Stark shift of ethaneselenol at 3 kV/cm

Treat ethaneselenol (SMILES CC[SeH]), with the dihedral C–C–Se–H near 180°, as a rigid rotor with principal axes a, b and c, ignoring nuclear spin and any torsion or inversion (whose tunnelling can average away a component of a real dipole). Its calculated dipole (B3LYP/def2-SVPD) is 1.29 D along the a axis and 0.91 D along the b axis. With no angular momentum about the field, a state is a function of the field's direction n = (x, y, z) in the frame (a, b, c). In GHz, with its rounded rotational constants, a coupling of 0.5034 per D·kV/cm and L = −i n×∇ on the unit sphere,

H = 26.7 L_x² + 3.68 L_y² + 3.37 L_z² − 1.95x − 1.37y.

Bound its lowest eigenvalue E, and how well 3 kV/cm orients the dipole. All claims are about this model, not about experiment.

Bounds, including derived ones and any figure marked "at least", are rounded outwards (lower ones down, upper ones up), and the field term's minimum is rounded down. Gaps and percentages come from the printed bounds.

The field term alone gives E ≥ −2.38315. To use the kinetic energy, take Barta's bound E ≥ min Hψ/ψ with ψ = exp(k·n). The linear part of this local energy is (7.05k_x − 1.95)x + (30.07k_y − 1.37)y, when k_z = 0, and the rest is −26.7(n×k)_x² − 3.68(n×k)_y² − 3.37(n×k)_z². Cancelling the linear part, with k ≈ (0.277, 0.0456, 0), proves E ≥ −0.337. The better choice k = (0.26, 0.045, 0) has

Hψ/ψ ≈ −0.117x − 0.0169y − 0.0068x² + 0.0789xy − 0.2278y² − 0.3028z².

Add 0.303(x² + y² + z² − 1), which is zero, and complete the squares:

0.2962(x + 0.1331y − 0.1975)² + 0.06994(y − 0.009109)² + 0.0001645z² − 0.3146.

Done in exact fractions, this gives E ≥ −0.315.

From above, k = (0.27, 0.045, 0) has |⟨n⟩| = coth 2|k| − 1/(2|k|) = 0.1789379, with |k| = 0.2737243, and energy (0.1789379/0.2737243)(3.525·0.27² + 15.035·0.045² − 1.95·0.27 − 1.37·0.045). Hence E ≤ −0.19659.

For a convergent ladder, keep the spherical harmonics up to J, and within the rest replace the field term by its minimum, about −2.38315. That lowers H and leaves only shell J + 1 coupled; higher shells lie above 3.37(J + 2)(J + 3) − 2.38315. At J = 0 the coupled levels solve E = −1.95²/[3(4.667 − E)] − 1.37²/[3(27.687 − E)], the rest of shell 1 lies at 27.997, and the bound is the least of all these.

J | lower | Ritz (upper) | gap/|E| | time
0 | −0.28 | 0 | 142% | 5 ms
1 | −0.1971 | −0.1956 | 0.76% | 5 ms
2 | −0.1969165 | −0.1969149 | 0.00081% | 5 ms
3 | −0.19691636 | −0.19691635 | 5.1×10⁻⁶% | 6 ms

So the exponentials miss E by 60% from below and 0.17% from above, and the ladder passes them at J = 0 and J = 2. Second-order perturbation theory, −(1.95²/7.05 + 1.37²/30.07)/3 = −0.20059, is too low by at least 0.0036. Harmonic libration about the field, with quanta 4.008 and 7.335, gives half their sum less 2.38315, or 3.2884, too high by at least 3.4. Taken alone, the dipole along a gives [−0.17656, −0.17655] and the dipole along b gives [−0.020798, −0.020797]; their sum is too low by at least 0.00043.

E is concave in the field, and its slope against the relative field is −√(1.95² + 1.37²)⟨cos⟩, for the angle between dipole and field. At 2.97 and 3.03 kV/cm it is at least −0.193067 and −0.200803, against at most −0.196916 midway. So (−0.193067 + 0.196916)/0.01 ≤ √(1.95² + 1.37²)⟨cos⟩ ≤ (−0.196916 + 0.200803)/0.01, and for ethaneselenol ⟨cos⟩ lies in [0.1615, 0.1632]. The last Ritz state has ⟨n⟩ = (0.177, 0.03, 0), uncertified, for a dipole along (0.818, 0.575, 0). The next eigenvalue of this H, 7.05 above E without a field, lies in [7.143814, 7.143815] by the last row's matrices, which is 7.34073 to 7.34074 above it.

Gaps and ratios use the printed bounds unless stated. Intermediate decimals and uncertified values are each rounded from full precision, but the libration estimate uses the printed ones. The comparisons with E use the table's best bounds, which are tighter than the worked exponentials'.